Bounds on the strength of the ²B₁ → ²A₂ line of the aniline radical cation

The aniline radical cation, C₆H₇N⁺, is the planar ring C(NH₂)–CH–CH–CH–CH–CH, numbered 1 to 6 in that order, with N7 on C1. The ring atoms lie on a circle in the yz plane, with z pointing from its centre to C1 and numbers increasing from +z towards +y, and outside bonds are radial (120° angles within substituents). Its bonds, and their symmetric copies, are C1–C2 = 1.44, C2–C3 = 1.38, C3–C4 = 1.42, C1–N7 = 1.34, N–H = 1.01 and C–H = 1.09 Å. Ĥ is the Coulomb Hamiltonian of 7 π electrons (42 more are frozen) in 7 orbitals: π₁² π₂² π₃² π₄¹ of Hartree–Fock (ROHF) in cc-pVDZ, and the 3 virtual π combinations closest to the STO-3G space. Its rounded integrals define a finite-basis problem, not the continuum one. Energies are in mEh, with totals counted from E(ROHF) = −285.510 Eh. The spin-averaged Fock levels are π₁ −738 (40% on N7), π₂ −629 (33% on N7), π₃ −541 (26% each on C2 and C6), π₄ −357 (37% on C4), π₅ 47 (39% on C1), π₆ 56 (26% each on C3 and C5) and π₇ 257 (17% each on C3 and C5). Percentages are uncertified weights of orbitals on atoms and, below, of vectors in excitations i → a of the ROHF determinant (only the largest are listed). The active orbitals are then relaxed to minimize the mean energy of the two states below (CASSCF), and keep their names.

ψ₀ is the lowest of 404 ²B₁ states and ψ₁ the lowest of 380 ²A₂ states (in C₂v), ω above it. Bound T = |⟨ψ₁|Σy|ψ₀⟩|, with the sum over electrons, in bohr, and this component's oscillator strength f = ⅔ωT² (ω in Eh), given sharp floors under the next level of each symmetry. The trial pairs φ₀, φ₁ start from the determinant with ROHF's occupations and its best combination of single excitations (rank 0/1), and are improved by the Ritz method in their Krylov spaces. Bounds are rounded outwards. Widths are taken from the printed bounds; other table entries, intermediate steps and diagnostics use unrounded values.

As an exception, the bounds on f come from the printed ones on T and ω. The sines s₀ and s₁ and the margin e are rounded up, and the percentage after “at least” down.

ψ₁ is 79% π₃ → π₄ and 4.2% π₄ → π₆. The second levels, rounded down and proved by untimed Cholesky factorizations, are β = 50 for ²B₁ (63% π₂ → π₄) and 150 for ²A₂ (63% π₄ → π₆). Filling the highest eigenvalues of y in these orbitals, 2.37, 2.29, 0 and 0, with 7 electrons gives ‖Σy‖ ≤ 9.4.

A trial state with mean energy E and spread σ is within an angle tan θ ≤ σ/(β − E) of its target; call the resulting sines s₀ and s₁. Let t = |⟨φ₁|Σy|φ₀⟩|, and let Δ_j = √(‖Σy φ_j‖² − t²) be the size of whatever else the operator makes of φ_j. Splitting each ψ along and across its φ, Cauchy–Schwarz puts T within e = s₁Δ₀ + s₀Δ₁ + s₀s₁‖Σy‖ of t cos θ₀ cos θ₁.

At Krylov 12, tan θ₀ ≤ 2.333/(50 + 77.3749) and tan θ₁ ≤ 1.089/(150 + 4.4660), so s₀ = 0.0184 and s₁ = 0.00706. There t = 0.1678, Δ₀ = 1.87 (48% π₃ → π₅ and 29% π₄ → π₆) and Δ₁ = 2.22 (34% π₃ → π₆ and 21% π₂ → π₄). So e = 0.00706×1.87 + 0.0184×2.22 + 0.0184×0.00706×9.4 ≈ 0.055, and T lies between 0.9998×0.1678 − e and 0.1678 + e, in [0.11, 0.23]. Temple's corrections σ²/(β − E) are 0.0427 and 0.00768, which put ω in [72.901, 72.952] about E₁ − E₀ = 72.9089.
trial pair | dimensions | ms | t | Δ₀ | Δ₁ | s₀ | s₁ | T | ω | f
rank 0/1 | 1/10 | 0.3 | 0.2595 | 2.22 | 2.64 | 0.981 | 0.901 | [0, 14] | [−375, 1210] | ≤ 160
Krylov 2 | 2/2 | 1 | 0.2275 | 1.99 | 2.36 | 0.685 | 0.492 | [0, 6.0] | [21, 167] | [0, 4.1]
Krylov 4 | 4/4 | 2 | 0.1919 | 1.88 | 2.24 | 0.263 | 0.170 | [0, 1.6] | [67, 82] | [0, 0.14]
Krylov 6 | 6/6 | 2 | 0.1696 | 1.87 | 2.23 | 0.134 | 0.0903 | [0, 0.75] | [71.5, 75.1] | [0, 0.029]
Krylov 8 | 8/8 | 3 | 0.1613 | 1.86 | 2.23 | 0.0576 | 0.0432 | [0, 0.40] | [72.58, 73.30] | [0, 0.0079]
Krylov 12 | 12/12 | 5 | 0.1678 | 1.87 | 2.22 | 0.0184 | 0.00706 | [0.11, 0.23] | [72.901, 72.952] | [0.0005, 0.0026]
Krylov 16 | 16/16 | 6 | 0.1681 | 1.87 | 2.21 | 0.00232 | 0.00135 | [0.160, 0.176] | [72.913, 72.915] | [0.00124, 0.00151]
Krylov 24 | 24/24 | 9 | 0.1680 | 1.87 | 2.21 | 4.73×10⁻⁵ | 1.02×10⁻⁵ | [0.16790, 0.16816] | [72.913, 72.914] | [0.001370, 0.001375]

At Krylov 24, 85% of e comes from the lower state's angle alone; the upper state is 154 below its β, and the lower one 127. T's interval, of first order in the errors, is 0.15% of its middle wide, while ω's, of second order, is 0.0014%. This space has no diffuse or outer correlating orbitals, so the real line can lie far from the model's. The starting pair gives f = 0.00220, at least 60% too high.